Temple and Lehmann bounds for a string-breaking potential for bottomonium in the s wave

In the continuum in three dimensions, H = −0.2∇² + V(r), in GeV and GeV⁻¹, for two quarks of mass 5, with V(r) = −0.5/r + 4(1 − e^(−0.05r)). Bound the lowest level E with ℓ = 0, using N-term polynomials in r times r e^(−1.5r) or in r² times r e^(−0.7r²) as reduced radial functions. Errors are relative to the binding energy below V(∞) = 4.

Bounds are rounded outwards (lower ones down, upper ones up), and Temple's parameter ρ is rounded down. Errors and the gap come from the printed numbers; errors marked "under" are worst cases, rounded up.

Temple's bound, E ≥ ⟨H⟩ − σ²/(ρ − ⟨H⟩) with σ² = ⟨H²⟩ − ⟨H⟩², follows from (H − E)(H − ρ) ≥ 0. It needs a ρ above ⟨H⟩ and no higher than the rest of this sector's spectrum. Interval arithmetic shows V ≥ 0.6099 − 0.984/r. That Coulomb potential, a constant plus 0.2[−b/r] with b = 4.92, adds 0.2[−b²/(2n + 2)²] to that constant for n nodes. It therefore has its second level at 0.6099 + 0.2[−(4.92/4)²] ≈ 0.3073, so take ρ = 0.3. For reference, node counting gives −0.11134219 < E < −0.11134218. The tables give the N-term Ritz upper bound, that state's variance and Temple bound, and Lehmann's lower bound. Brackets give errors from the middle of the node count's interval.

For u = r e^(−1.5r), Hu/u = 0.1/r + 3.55 − 4e^(−0.05r). ⟨1/r⟩ = 3/2 = 1.5 and ⟨e^(−0.05r)⟩ = 216000/226981 ≈ 0.9516215, so ⟨H⟩ ≈ −0.106486. The square is 0.01/r² + 0.71/r + 12.6025 − 0.8e^(−0.05r)/r − 28.4e^(−0.05r) + 16e^(−0.1r), so ⟨H²⟩ ≈ 0.04500000 + 1.06500000 + 12.60250000 − 1.16097823 − 27.02605064 + 14.50102380 ≈ 0.02649493 and σ² ≈ 0.0151557. Temple subtracts 0.0151557/0.406486 ≈ 0.03728.
With u normalized and ru added, the matrices of 1, H and H² are S ≈ [[1, 1], [1, 1.33333]], H ≈ [[−0.106486, −0.0940846], [−0.0940846, 0.123058]] and G ≈ [[0.0264949, −0.0354841], [−0.0354841, 0.35127]]. From the unrounded entries, Ritz's equation is λ² − 0.507739λ − 0.0658677 ≈ 0. Lehmann's bound, the best Temple bound in the span, is the root below ρ of det(G − ρH − λ(H − ρS)), here λ² − 3.50307λ − 0.428701 ≈ 0.
N | Ritz | its σ² | its Temple bound | Lehmann
1 | −0.1064 (0.12%) | 0.0152 | −0.144 (0.79%) | −0.144 (0.79%)
2 | −0.1071 (0.10%) | 0.0226 | −0.163 (1.3%) | −0.1184 (0.17%)
3 | −0.11093 (0.010%) | 0.00136 | −0.1143 (0.072%) | −0.11206 (0.017%)
4 | −0.1113325 (0.00024%) | 0.000170 | −0.11175 (0.0099%) | −0.11145 (0.0026%)
6 | −0.1113410 (0.000029%) | 9.24×10⁻⁶ | −0.111364 (0.00053%) | −0.1113467 (0.00011%)
8 | −0.111342165 (under 7×10⁻⁷%) | 5.90×10⁻⁷ | −0.1113436 (0.000034%) | −0.11134240 (5.2×10⁻⁶%)
At N = 8 (0.2 s), the Ritz state's innermost 1% of probability carries 85% of σ², and its outermost 1% carries 2%. The node count's ρ = 0.46 would take Lehmann's bound to −0.11134232 (3.3×10⁻⁶%).

For u = r e^(−0.7r²), Hu/u = −0.5/r + 4.84 − 0.392r² − 4e^(−0.05r). ⟨1/r⟩ = 0.4√35/√π ≈ 1.3351162, ⟨r²⟩ = 15/14 ≈ 1.0714286 and ⟨e^(−0.05r)⟩ ≈ 0.95362867, so ⟨H⟩ ≈ −0.0620728. The square is 0.25/r² − 4.84/r + 23.4256 + 0.392r − 3.79456r² + 0.153664r⁴ + 4e^(−0.05r)/r − 38.72e^(−0.05r) + 3.136r²e^(−0.05r) + 16e^(−0.1r), so ⟨H²⟩ ≈ 0.70000 − 6.46196 + 23.42560 + 0.37383 − 4.06560 + 0.29400 + 5.14515 − 36.92450 + 3.15369 + 14.55636 ≈ 0.1966 and σ² ≈ 0.1927. Temple subtracts 0.1927/0.3621 ≈ 0.5322.
Adding r²u gives S ≈ [[1, 1.07143], [1.07143, 1.91327]], H ≈ [[−0.0620728, −0.0636825], [−0.0636825, 0.468738]] and G ≈ [[0.196566, 0.0830167], [0.0830167, 0.572592]]. From the unrounded entries, Ritz's equation is λ² − 0.635613λ − 0.0433177 ≈ 0. Lehmann's is λ² − 0.910985λ − 0.748838 ≈ 0.
N | Ritz | its σ² | its Temple bound | Lehmann
1 | −0.062 (1.2%) | 0.193 | −0.60 (12%) | −0.60 (12%)
2 | −0.062 (1.2%) | 0.194 | −0.60 (12%) | −0.53 (10%)
3 | −0.090 (0.52%) | 0.176 | −0.55 (11%) | −0.40 (7.0%)
4 | −0.092 (0.47%) | 0.180 | −0.56 (11%) | −0.39 (6.8%)
6 | −0.100 (0.28%) | 0.1724 | −0.54 (10%) | −0.35 (5.8%)
8 | −0.1037 (0.19%) | 0.165 | −0.52 (9.9%) | −0.34 (5.6%)
At N = 8 (2.3 s), the Ritz state's innermost 1% of probability carries 82% of σ², and its outermost 1% carries 1%.

With ρ = 0.3, the tables give at best −0.11134240 ≤ E ≤ −0.111342165, a gap of 5.7×10⁻⁶%.